Casimir bounds for a Heisenberg magnet in a field on a graph of seven sites and seven bonds

Site i has spin sᵢ and spin vector Sᵢ (ħ = 1). Enclose the lowest eigenvalue E₀ of
  (a) H = S₁·S₂ + S₂·S₃ + S₂·S₄ + S₂·S₅ + S₄·S₆ + S₅·S₆ + S₆·S₇ − Σᵢ Sᵢᶻ, with spin 1 on sites 1, 2 and 3; 1/2 on sites 4, 5, 6 and 7
  (b) H = S₁·S₂ + 3S₂·S₃ + S₂·S₄ + 2S₂·S₅ + 3S₄·S₆ + S₅·S₆ + 2S₆·S₇ − 4Σᵢ Sᵢᶻ, with spin 1/2 on sites 1, 2, 3, 4, 5 and 7; 5/2 on site 6

Bounds are rounded outwards (lower ones down, upper ones up). Percentages come from the rounded numbers as printed.

(a) Giving each term its own lowest eigenvalue, E₀ ≥ −53/4. Larger blocks can do better, and the addition of angular momenta solves some of them.

If the spins of two groups of sites add up to p ≥ q, the scalar product of their spin vectors is at least −q(p + 1). Two groups of sites whose spins add up to p and q have, at total spin S, a scalar product of at least [S(S+1) − p(p+1) − q(q+1)]/2. When a block's field μ equals one of its allowed values of S, S(S+1)/2 − μS is least there. Allowing single bonds to take shares of the field, write H as the sum of the left sides in
  −S₁ᶻ ≥ −1
  −S₄ᶻ ≥ −1/2
  −S₇ᶻ ≥ −1/2
  S₁·S₂ ≥ −1·2 = −2
  S₂·S₃ − (S₂ + S₃)ᶻ ≥ (2 − 2·2)/2 − 1 = −2
  S₂·S₄ ≥ −(1/2)·2 = −1
  S₂·S₅ ≥ −1
  S₄·S₆ ≥ −(1/2)·(3/2) = −3/4
  S₅·S₆ − (S₅ + S₆)ᶻ ≥ (2 − 2·(3/4))/2 − 1 = −3/4
  S₆·S₇ ≥ −3/4
So E₀ ≥ −41/4 = −10.25.

Allowing stars (a site with some of its neighbours), write H as the sum of the left sides in
  (2/19)[S₂·(S₁ + S₃) − 2(S₁ + S₂ + S₃)ᶻ] ≥ (2/19)[(6 − 2 − 6)/2 − 4] = −10/19
  (3/19)[S₂·(S₁ + S₃ + S₄) − (5/2)(S₁ + S₂ + S₃ + S₄)ᶻ] ≥ (3/19)[(35/4 − 2 − 35/4)/2 − 25/4] = −87/76
  (3/19)[S₂·(S₁ + S₃ + S₅) − (5/2)(S₁ + S₂ + S₃ + S₅)ᶻ] ≥ −87/76
  (11/19)S₂·(S₁ + S₃ + S₄ + S₅) ≥ −(11/19)·1·4 = −44/19
  (5/19)S₄·(S₂ + S₆) ≥ −(5/19)·(1/2)·(5/2) = −25/76
  (5/19)S₅·(S₂ + S₆) ≥ −25/76
  (5/19)[S₆·(S₄ + S₇) − (3/2)(S₄ + S₆ + S₇)ᶻ] ≥ (5/19)[(15/4 − 3/4 − 2)/2 − 9/4] = −35/76
  (5/19)[S₆·(S₅ + S₇) − (3/2)(S₅ + S₆ + S₇)ᶻ] ≥ −35/76
  (7/19)S₆·(S₄ + S₅ + S₇) ≥ −(7/19)·(1/2)·(5/2) = −35/76
  (2/19)[S₆·(S₄ + S₅ + S₇) − 2(S₄ + S₅ + S₆ + S₇)ᶻ] ≥ (2/19)[(6 − 3/4 − 15/4)/2 − 4] = −13/38
The shared terms add up: 2/19 + 3/19 + 3/19 + 11/19 = 1 for S₁·S₂, S₂·S₃; −(2/19)·2 − (3/19)·(5/2) − (3/19)·(5/2) = −1 for S₂ᶻ, S₁ᶻ, S₃ᶻ; 3/19 + 11/19 + 5/19 = 1 for S₂·S₄, S₂·S₅; −(3/19)·(5/2) − (5/19)·(3/2) − (2/19)·2 = −1 for S₄ᶻ, S₅ᶻ; 5/19 + 5/19 + 7/19 + 2/19 = 1 for S₄·S₆, S₅·S₆, S₆·S₇; −(5/19)·(3/2) − (5/19)·(3/2) − (2/19)·2 = −1 for S₆ᶻ, S₇ᶻ. So E₀ ≥ −571/76 ≥ −7.5132. Allowing bipartite blocks (two groups with every bond between them) gains nothing.

For an upper bound, take the state with
  S₁ + S₃ + S₄ + S₅ (spin 3) and S₂ + S₆ (spin 3/2) coupled to spin 3/2 up, with scalar product −6 and ⟨S₁ᶻ⟩ = ⟨S₃ᶻ⟩ = 4/5, ⟨S₂ᶻ⟩ = −3/5, ⟨S₄ᶻ⟩ = ⟨S₅ᶻ⟩ = 2/5, ⟨S₆ᶻ⟩ = −3/10
  S₇ᶻ = 1/2
In a group of sites at its largest spin p, Sᵢ acts as sᵢ/p times the group's spin, and an inner bond gives sᵢsⱼ. The moments follow from a rule: if spins p and q are coupled to total spin S with Sᶻ = S, the first has the mean z component [S(S+1) + p(p+1) − q(q+1)]/(2S + 2). A bond between separate factors of the state gives ⟨Sᵢᶻ⟩⟨Sⱼᶻ⟩. This gives ⟨H⟩ = −4/3 − 4/3 − 2/3 − 2/3 − 1/3 − 1/3 + (−3/10)·(1/2) − 2 = −409/60 ≤ −6.8166.

Hence −7.5132 ≤ E₀ ≤ −6.8166, a gap of 10% of the trial energy's depth below the spectrum's mean (at 0). Numerically (uncertified) E₀ ≈ −7.1573, so the lower bound has 51% of the slack.

(b) Term by term, E₀ ≥ −151/4.

Allowing single bonds to take shares of the field, write H as the sum of the left sides in
  3(−S₁ᶻ) ≥ −3/2
  −S₃ᶻ ≥ −1/2
  4(−S₅ᶻ) ≥ −2
  4(−S₇ᶻ) ≥ −2
  S₁·S₂ − (S₁ + S₂)ᶻ ≥ −3/4
  3[S₂·S₃ − (S₂ + S₃)ᶻ] ≥ 3[(2 − 2·(3/4))/2 − 1] = −9/4
  S₂·S₄ ≥ −3/4
  2S₂·S₅ ≥ −2·(1/2)·(3/2) = −3/2
  (5/3)S₄·S₆ ≥ −(5/3)·(1/2)·(7/2) = −35/12
  (4/3)[S₄·S₆ − 3(S₄ + S₆)ᶻ] ≥ (4/3)[(12 − 3/4 − 35/4)/2 − 9] = −31/3
  S₅·S₆ ≥ −(1/2)·(7/2) = −7/4
  2S₆·S₇ ≥ −2·(1/2)·(7/2) = −7/2
Here −3 − 1 = −4 for S₁ᶻ; −1 − 3 = −4 for S₃ᶻ, S₂ᶻ; 5/3 + 4/3 = 3 for S₄·S₆; −(4/3)·3 = −4 for S₄ᶻ, S₆ᶻ. So E₀ ≥ −119/4 = −29.75.

Allowing stars, write H as the sum of the left sides in
  (5/2)(−S₁ᶻ) ≥ −5/4
  (1/2)[S₂·S₃ − (S₂ + S₃)ᶻ] ≥ (1/2)[(2 − 2·(3/4))/2 − 1] = −3/8
  (2/3)S₄·S₆ ≥ −(2/3)·(1/2)·(7/2) = −7/6
  S₂·(S₁ + S₃) − (3/2)(S₁ + S₂ + S₃)ᶻ ≥ (15/4 − 3/4 − 2)/2 − 9/4 = −7/4
  (4/3)[S₂·(S₃ + S₅) − (3/2)(S₂ + S₃ + S₅)ᶻ] ≥ (4/3)[(15/4 − 3/4 − 2)/2 − 9/4] = −7/3
  (1/2)S₂·(S₄ + S₅) ≥ −(1/2)·(1/2)·2 = −1/2
  (1/6)S₂·(S₃ + S₄ + S₅) ≥ −(1/6)·(1/2)·(5/2) = −5/24
  (1/3)S₄·(S₂ + S₆) ≥ −(1/3)·(1/2)·4 = −2/3
  (1/5)S₆·(S₄ + S₇) ≥ −(1/5)·1·(7/2) = −7/10
  (4/5)[S₆·(S₄ + S₇) − (5/2)(S₄ + S₆ + S₇)ᶻ] ≥ (4/5)[(35/4 − 35/4 − 2)/2 − 25/4] = −29/5
  S₆·(S₄ + S₅ + S₇) − 2(S₄ + S₅ + S₆ + S₇)ᶻ ≥ (6 − 35/4 − 15/4)/2 − 4 = −29/4
Here −5/2 − 1·(3/2) = −4 for S₁ᶻ; 1/2 + 1 + 4/3 + 1/6 = 3 for S₂·S₃; −1/2 − 1·(3/2) − (4/3)·(3/2) = −4 for S₂ᶻ, S₃ᶻ; 2/3 + 1/3 + 1/5 + 4/5 + 1 = 3 for S₄·S₆; 4/3 + 1/2 + 1/6 = 2 for S₂·S₅; −(4/3)·(3/2) − 1·2 = −4 for S₅ᶻ; 1/2 + 1/6 + 1/3 = 1 for S₂·S₄; 1/5 + 4/5 + 1 = 2 for S₆·S₇; −(4/5)·(5/2) − 1·2 = −4 for S₆ᶻ, S₄ᶻ, S₇ᶻ. So E₀ ≥ −22. Allowing bipartite blocks gains nothing.

For an upper bound, take the state with
  S₂ and S₃ + S₅ (spin 1) coupled to spin 1/2 up, with scalar product −1 and ⟨S₂ᶻ⟩ = −1/6, ⟨S₃ᶻ⟩ = ⟨S₅ᶻ⟩ = 1/3
  S₆ and S₄ + S₇ (spin 1) coupled to spin 3/2 up, with scalar product −7/2 and ⟨S₄ᶻ⟩ = ⟨S₇ᶻ⟩ = −3/10, ⟨S₆ᶻ⟩ = 21/10
  S₁ᶻ = 1/2
This gives ⟨H⟩ = (1/2)·(−1/6) + 3·(−1/2) + (−1/6)·(−3/10) + 2·(−1/2) + 3·(−7/4) + (1/3)·(21/10) + 2·(−7/4) − 4·(5/2) = −247/12 ≤ −20.5833.

Hence −22 ≤ E₀ ≤ −20.5833, a gap of 6.9% of the trial energy's depth below the spectrum's mean (at 0). Numerically E₀ ≈ −21.0311, so the lower bound has 68% of the slack.